Intermediate Hamiltonians for an exponential wall

In the continuum in three dimensions, H = −∇² + V(r) (ħ = 1, mass ½), with V(r) = 25e^r. Bound the lowest level E with ℓ = 0 and with ℓ = 1, by splitting off a solvable harmonic Hamiltonian H₀ and projecting the rest on N functions. Errors, in brackets, are relative to the kinetic energy.

Bounds are rounded outwards (lower ones down, upper ones up). Errors come from the printed numbers.

Write H = H₀ + W with W > 0. By Cauchy–Schwarz, W ≥ Σ|i⟩(B⁻¹)ᵢⱼ⟨j| for any N functions, where Bᵢⱼ = ⟨i|1/W|j⟩. Bazley takes H₀'s lowest eigenstates, so the levels are bounded below by those of an N×N matrix, but capped at the first level of H₀ that is left out. Ritz's upper bound uses ⟨i|W|j⟩ in place of B⁻¹. Integrals and eigenvalues are enclosed in interval arithmetic, and errors are measured from the middle of a validated node count's interval. The tables give that matrix's lowest eigenvalue, the cap, and the resulting bounds.

For ℓ = 0, 49.356304 < E < 49.356305, with a kinetic energy near 9.61, and the next level is between 73.49124 and 73.49125, with a kinetic energy near 20.8. The base potential 25 + 25r² leaves W = 25(−1 − r² + e^r). H₀'s levels begin 40, 60 and 80, and its first two reduced radial functions are r e^(−5r²/2) and (1 − 10r²/3)r e^(−5r²/2). In the first, ⟨1/W⟩ ≈ 0.1207538, whose inverse 8.28131 replaces ⟨W⟩ ≈ 9.89238. For N = 2, with normalized functions, B ≈ [[0.1207538, 0.04238725], [0.04238725, 0.1013495]] and B⁻¹ ≈ [[9.70626, −4.05944], [−4.05944, 11.5646]].
N | matrix's lowest | cap | lower | Ritz | lower, next level
1 | 48.281 | 60 | 48.28 (11%) | 49.90 (5.7%) | 60.0 (65%)
2 | 48.977 | 80 | 48.97 (4.0%) | 49.415 (0.61%) | 72.2 (6.2%)
3 | 49.199 | 100 | 49.19 (1.7%) | 49.370 (0.14%) | 72.98 (2.5%)
4 | 49.2771 | 120 | 49.277 (0.83%) | 49.3609 (0.048%) | 73.27 (1.1%)
6 | 49.3271 | 160 | 49.327 (0.30%) | 49.35721 (0.0094%) | 73.425 (0.32%)

Lowering the base to 25r² − 5 makes W more nearly constant, but lowers the caps. In its lowest state, ⟨1/W⟩ ≈ 0.0252680, whose inverse 39.5757 replaces ⟨W⟩ ≈ 39.8924. For N = 2, with normalized functions, B ≈ [[0.02526801, 0.002061433], [0.002061433, 0.02315758]] and B⁻¹ ≈ [[39.86525, −3.548710], [−3.548710, 43.49830]].
N | matrix's lowest | cap | lower | Ritz | lower, next level
1 | 49.576 | 30 | 30.0 (201%) | 49.90 (5.7%) | 30.0 (209%)
2 | 49.3439 | 50 | 49.343 (0.14%) | 49.415 (0.61%) | 50.0 (113%)
3 | 49.3446 | 70 | 49.344 (0.13%) | 49.370 (0.14%) | 70.0 (17%)
4 | 49.34941 | 90 | 49.3494 (0.072%) | 49.3609 (0.048%) | 73.475 (0.078%)
6 | 49.35367 | 130 | 49.3536 (0.028%) | 49.35721 (0.0094%) | 73.4850 (0.030%)
The cap sets the lower bound on E at N = 1.
The lowered base gives the better lower bound on E at N = 2, 3, 4 and 6.

For ℓ = 1, 62.134934 < E < 62.134935, with a kinetic energy near 15.2, and the next level is between 85.62721 and 85.62722, with a kinetic energy near 26.7. With the base 25 + 25r², H₀'s levels begin 50, 70 and 90, and its first two reduced radial functions are r²e^(−5r²/2) and (1 − 2r²)r²e^(−5r²/2). In the first, ⟨1/W⟩ ≈ 0.0861448, whose inverse 11.6084 replaces ⟨W⟩ ≈ 12.6976. For N = 2, with normalized functions, B ≈ [[0.0861448, 0.0232167], [0.0232167, 0.0764077]] and B⁻¹ ≈ [[12.6438, −3.84185], [−3.84185, 14.2550]].
N | matrix's lowest | cap | lower | Ritz | lower, next level
1 | 61.608 | 70 | 61.60 (3.5%) | 62.70 (3.7%) | 70.0 (59%)
2 | 61.981 | 90 | 61.98 (1.0%) | 62.177 (0.28%) | 84.91 (2.7%)
3 | 62.0828 | 110 | 62.082 (0.35%) | 62.1428 (0.052%) | 85.34 (1.1%)
4 | 62.1129 | 130 | 62.112 (0.15%) | 62.1373 (0.016%) | 85.52 (0.40%)
6 | 62.12918 | 170 | 62.1291 (0.038%) | 62.13527 (0.0022%) | 85.604 (0.087%)

Lowering the base to 25r² − 5 makes W more nearly constant, but lowers the caps. In its lowest state, ⟨1/W⟩ ≈ 0.02358486, whose inverse 42.4001 replaces ⟨W⟩ ≈ 42.6976. For N = 2, with normalized functions, B ≈ [[0.0235848574, 0.00186701507], [0.00186701507, 0.0220019048]] and B⁻¹ ≈ [[42.686832, −3.6222754], [−3.6222754, 45.757986]].
N | matrix's lowest | cap | lower | Ritz | lower, next level
1 | 62.400 | 40 | 40.0 (146%) | 62.70 (3.7%) | 40.0 (171%)
2 | 62.13149 | 60 | 60.0 (14%) | 62.177 (0.28%) | 60.0 (96%)
3 | 62.12973 | 80 | 62.1297 (0.034%) | 62.1428 (0.052%) | 80.0 (21%)
4 | 62.13214 | 100 | 62.1321 (0.019%) | 62.1373 (0.016%) | 85.6176 (0.036%)
6 | 62.134129 | 140 | 62.13412 (0.0054%) | 62.13527 (0.0022%) | 85.6240 (0.012%)
The cap sets the lower bound on E at N = 1 and 2.
The lowered base gives the better lower bound on E at N = 3, 4 and 6.